Freezing one spin at a time: a lower bound for a C₁₃H₁₃ anion with one hexagon in the Hubbard model

The neutral parent is C₁₃H₁₃, with the SMILES [CH2]C(=C)c1cc(C=C)c([CH2])cc1[CH2]. Its 13 carbons, numbered in that order, have one π orbital each, and the 13 bonds are 1–2–3, 4–5–6–7–8, 9–10, 11–12–13, 2–4, 4–12, 6–9 and 9–11. The Hamiltonian is H = −t Σ hᵢⱼ + U Σ nᵢ↑nᵢ↓, where hᵢⱼ = Σσ (c†ᵢσ cⱼσ + h.c.) hops along a bond. Here t = 1 and U = 3, so energies are in units of t.

We bound E₀, the lowest energy of this finite lattice model with 14 π electrons, from below using only 13×13 matrices.

Bounds are rounded outwards (lower ones down, upper ones up), unless marked “about”. Gaps and percentages come from the printed numbers.

The Hückel levels are ±2.360, ±1.831, ±1.483, ±1.107, ±0.810 and 0 (three times), so 14 free electrons leave an open shell, with four in the three orbitals at 0. Minimizing the one-body part and the interaction separately gives about −12.18. From above, the best determinant found, with Sᶻ = 1, gives −5.240 and a matrix-product state of bond dimension 200 gives E₀ ≤ −6.499, a correlation energy of 1.259.

Every multiplet has a state with seven electrons of each spin. Write H = H↑ + H↓, where H↑ has the up spins' one-body terms and half of the interaction. The down electrons don't move in H↑ (a Falicov–Kimball model), so its minimum is found by freezing them on seven atoms, raising those by 1.5, and filling the lowest seven levels. H↓ has the same minimum. There are 1,716 patterns, in 1,254 symmetry classes, and all were bounded in interval arithmetic in 0.1 s. These are the lowest eight and the highest two. A bond is cut if just one of its ends holds a frozen electron.

frozen on | equivalent patterns | bonds cut | moving electrons there | energy ≥
{1, 2, 3, 5, 7, 9, 12} | 1 | 11 | 2.07 | −3.8196
{2, 5, 7, 9, 10, 11, 12} | 1 | 10 | 2.06 | −3.7558
{2, 5, 7, 9, 11, 12, 13} | 1 | 10 | 2.06 | −3.7527
{1, 3, 4, 5, 7, 9, 12} | 1 | 11 | 2.10 | −3.7403
{1, 3, 5, 6, 7, 9, 12} | 1 | 9 | 2.09 | −3.7316
{2, 4, 5, 7, 9, 12, 13} | 1 | 9 | 2.04 | −3.7014
{2, 5, 6, 8, 9, 10, 12} | 1 | 10 | 2.07 | −3.6987
{2, 5, 6, 7, 9, 10, 12} | 1 | 9 | 2.04 | −3.6985
{1, 3, 8, 9, 10, 11, 13} | 1 | 6 | 2.19 | −2.6664
{1, 3, 7, 8, 10, 11, 13} | 1 | 7 | 2.19 | −2.6448

With {1, 2, 3, 5, 7, 9, 12} frozen, the filled levels are −1.703, −1.129, −0.834, −0.453, −0.141, 0 and 0.440, and the next is 1.500. Before rounding, the filled levels add up to the table's first energy, so E₀ ≥ 2×(−3.8196) = −7.6392. That closes 80% of the distance from −12.18 to the upper bound and leaves 91% of the correlation energy.

Nothing yet makes the frozen and the moving electrons share one density, as the two spins do at Sᶻ = 0 in any multiplet. Adding Σ wᵢ(nᵢ↑ − nᵢ↓) to H↑ and subtracting it from H↓ leaves H unchanged, and keeps the halves mirror images. A moving electron now pays wᵢ and a frozen one −wᵢ. The table gives mean densities per spin and atom for the pattern above, each rounded on its own, and tuned values of w, with w₁ = 0.

equivalent atoms | frozen | moving | trial state | w
1, 3 | 1 | 0.26 | 0.52 | 0
2 | 1 | 0.49 | 0.52 | −0.17
4 | 0 | 0.76 | 0.58 | −0.11
5 | 1 | 0.24 | 0.54 | −0.12
6 | 0 | 0.75 | 0.58 | −0.12
7 | 1 | 0.24 | 0.53 | −0.13
8 | 0 | 0.84 | 0.54 | −0.04
9 | 1 | 0.28 | 0.53 | −0.16
10 | 0 | 0.88 | 0.54 | 0.02
11 | 0 | 0.81 | 0.52 | −0.08
12 | 1 | 0.29 | 0.54 | −0.17
13 | 0 | 0.88 | 0.55 | 0.01

lowest patterns now | bonds cut | filled levels' sum ≥ | Σw over the pattern | energy ≥
{1, 4, 6, 8, 10, 11, 12} | 10 | −4.0896 | −0.5 | −3.5896
{2, 6, 8, 10, 11, 12, 13} | 10 | −4.1393 | −0.55 | −3.5893
{2, 5, 7, 8, 10, 11, 13} | 10 | −4.0985 | −0.51 | −3.5885
{2, 5, 7, 9, 10, 11, 13} | 10 | −4.2169 | −0.63 | −3.5869
{1, 4, 6, 8, 9, 10, 13} | 9 | −3.9850 | −0.4 | −3.5850
{1, 3, 4, 5, 8, 9, 12} | 10 | −4.1847 | −0.6 | −3.5847

So E₀ ≥ 2×(−3.5896) = −7.1792, and the gap shrinks by 40%, to 54% of the correlation energy. For other U and electron numbers N the same steps give:

U | N | a lowest pattern at w = 0 | bonds cut | E₀ ≥ | with tuned w | E₀ ≤ (determinant)
−4 | 14 | {2, 4, 6, 8, 10, 11, 13} | 12 | −36.214 | −35.975 | −33.691
0.5 | 14 | {1, 2, 3, 5, 7, 9, 12} | 11 | −13.708 | −13.581 | −13.397
2 | 14 | {1, 2, 3, 5, 7, 9, 12} | 11 | −9.838 | −9.443 | −8.234
4 | 14 | {1, 2, 3, 5, 7, 9, 12} | 11 | −5.675 | −5.194 | −2.821
8 | 14 | {2, 5, 6, 7, 8, 9, 12} | 9 | 0.615 | 1.089 | 3.770
16 | 14 | {2, 5, 6, 7, 8, 9, 12} | 9 | 10.249 | 10.706 | 13.023
3 | 12 | {4, 6, 8, 10, 11, 13} | 11 | −10.640 | −10.180 | −8.240
3 | 16 | {2, 4, 5, 6, 7, 9, 11, 12} | 5 | −3.514 | −2.091 | −0.424